A sum of squares for two coupled anharmonic coordinates

(a) A particle in two dimensions has H = −∇² + V with V = x⁴/2 + x²y²/4 + 4y⁴ + x²/2 − xy/4 (ħ²/2m = 1). E₀ is its lowest energy. Enclose E₀ between a sum of squares and a Gaussian.
(b) As in (a), with V = x⁴/2 + x²y²/2 + 4y⁴ + x²/2 − xy/4.
(c) As in (a), with V = x⁴/2 + 2x²y² + 4y⁴ + x²/2 − xy/4.

Bounds are rounded outwards (lower ones down, upper ones up). Gaps and percentages come from the rounded numbers as printed.

(a) For any real vector field W, H = ΣAᵢ†Aᵢ + U with Aᵢ = ∂ᵢ + Wᵢ and U = V + div W − |W|². So E₀ ≥ min U.

W = (x, y) has div W = 2 and |W|² = x² + y², so
  U = x⁴/2 + x²y²/4 + 4y⁴ − x²/2 − xy/4 − y² + 2
    = (1/2)(x² − y²/4 − 1/2)² + (127/32)(y² − 18/127)² + (1/2)(xy − 1/4)² + 7169/4064
and E₀ ≥ 7169/4064 > 1.76.

W = (x, 3y/2) has div W = 5/2 and |W|² = x² + 9y²/4, so
  U = x⁴/2 + x²y²/4 + 4y⁴ − x²/2 − xy/4 − 9y²/4 + 5/2
    = (1/2)(x² − 1/2)² + 4(y² − 9/32)² + (1/4)(xy − 1/2)² + 511/256
and E₀ ≥ 511/256 > 1.99.

W = (x − y/20, 7y/4 − x/20) has div W = 11/4 and |W|² = 401x²/400 − 11xy/40 + 613y²/200, so
  U = x⁴/2 + x²y²/4 + 4y⁴ − 201x²/400 + xy/40 − 613y²/200 + 11/4
    = (1/2)(x² + y²/5 − 209/400)² + (199/50)(y² − 5961/15920)² + (1/20)(xy + 1/20)² + (1/50)(x + y/2)² + 3y²/200 + 65443/31840
and E₀ ≥ 65443/31840 > 2.05.

Upper bound. Let ψ² be Gaussian with covariance C = [[α, κ], [κ, β]] and mean 0, so that its kinetic energy is tr C⁻¹/4. Here ⟨V⟩ = 3α²/2 + αβ/4 + κ²/2 + 12β² + α/2 − κ/4. With α = 2/5, β = 1/5 and κ = 0, E₀ ≤ (5/8 + 5/4) + (6/25 + 1/50 + 12/25 + 1/5) = 563/200 < 2.82.

So 2.05 ≤ E₀ ≤ 2.82, a gap of 28% of the zero-point energy (2.76). Numerically (uncertified) E₀ ≈ 2.759. On the same scale the lower bounds 1.76, 1.99 and 2.05 miss it by 36%, 28% and 26%, and the upper by 2.2%.

(b) W = (x, y) has div W = 2 and |W|² = x² + y², so
  U = x⁴/2 + x²y²/2 + 4y⁴ − x²/2 − xy/4 − y² + 2
    = (1/2)(x² − 1/2)² + 4(y² − 1/8)² + (1/2)(xy − 1/4)² + 57/32
and E₀ ≥ 57/32 > 1.78.

W = (x, 3y/2) has div W = 5/2 and |W|² = x² + 9y²/4, so
  U = x⁴/2 + x²y²/2 + 4y⁴ − x²/2 − xy/4 − 9y²/4 + 5/2
    = (1/2)(x² − 1/2)² + 4(y² − 9/32)² + (1/2)(xy − 1/4)² + 519/256
and E₀ ≥ 519/256 > 2.02.

W = (x − y/30, 5y/3 − x/30) has div W = 8/3 and |W|² = 901x²/900 − 8xy/45 + 2501y²/900, so
  U = x⁴/2 + x²y²/2 + 4y⁴ − 451x²/900 − 13xy/180 − 2501y²/900 + 8/3
    = (1/2)(x² + y²/3 − 451/900)² + (71/18)(y² − 1763/5325)² + (1/6)(xy − 13/60)² + 805493/383400
and E₀ ≥ 805493/383400 > 2.10.

Upper bound. Here ⟨V⟩ = 3α²/2 + αβ/2 + κ² + 12β² + α/2 − κ/4. With α = 2/5, β = 1/5 and κ = 0, E₀ ≤ (5/8 + 5/4) + (6/25 + 1/25 + 12/25 + 1/5) = 567/200 < 2.84.

So 2.10 ≤ E₀ ≤ 2.84, a gap of 27% of the zero-point energy (2.78). Numerically (uncertified) E₀ ≈ 2.781. On the same scale the lower bounds 1.78, 2.02 and 2.10 miss it by 36%, 27% and 24%, and the upper by 2.1%.

(c) W = (x, y) has div W = 2 and |W|² = x² + y², so
  U = x⁴/2 + 2x²y² + 4y⁴ − x²/2 − xy/4 − y² + 2
    = (1/2)(x² + y² − 1/2)² + (7/2)(y² − 1/14)² + (xy − 1/8)² + 825/448
and E₀ ≥ 825/448 > 1.84.

W = (5x/4, 7y/4) has div W = 3 and |W|² = 25x²/16 + 49y²/16, so
  U = x⁴/2 + 2x²y² + 4y⁴ − 17x²/16 − xy/4 − 49y²/16 + 3
    = (1/2)(x² + 3y²/2 − 17/16)² + (23/8)(y² − 47/184)² + (1/2)(xy − 1/4)² + 3263/1472
and E₀ ≥ 3263/1472 > 2.21.

W = (5x/4 − y/20, 7y/4 − x/20) has div W = 3 and |W|² = 313x²/200 − 3xy/10 + 613y²/200, so
  U = x⁴/2 + 2x²y² + 4y⁴ − 213x²/200 + xy/20 − 613y²/200 + 3
    = (1/2)(x² + 9y²/5 − 213/200)² + (119/50)(y² − 41/170)² + (1/5)(xy + 1/8)² + 623241/272000
and E₀ ≥ 623241/272000 > 2.29.

Upper bound. Here ⟨V⟩ = 3α²/2 + 2αβ + 4κ² + 12β² + α/2 − κ/4. With α = 2/5, β = 1/5 and κ = 0, E₀ ≤ (5/8 + 5/4) + (6/25 + 4/25 + 12/25 + 1/5) = 591/200 < 2.96.

So 2.29 ≤ E₀ ≤ 2.96, a gap of 23% of the zero-point energy (2.90). Numerically (uncertified) E₀ ≈ 2.900. On the same scale the lower bounds 1.84, 2.21 and 2.29 miss it by 37%, 24% and 21%, and the upper by 2.1%.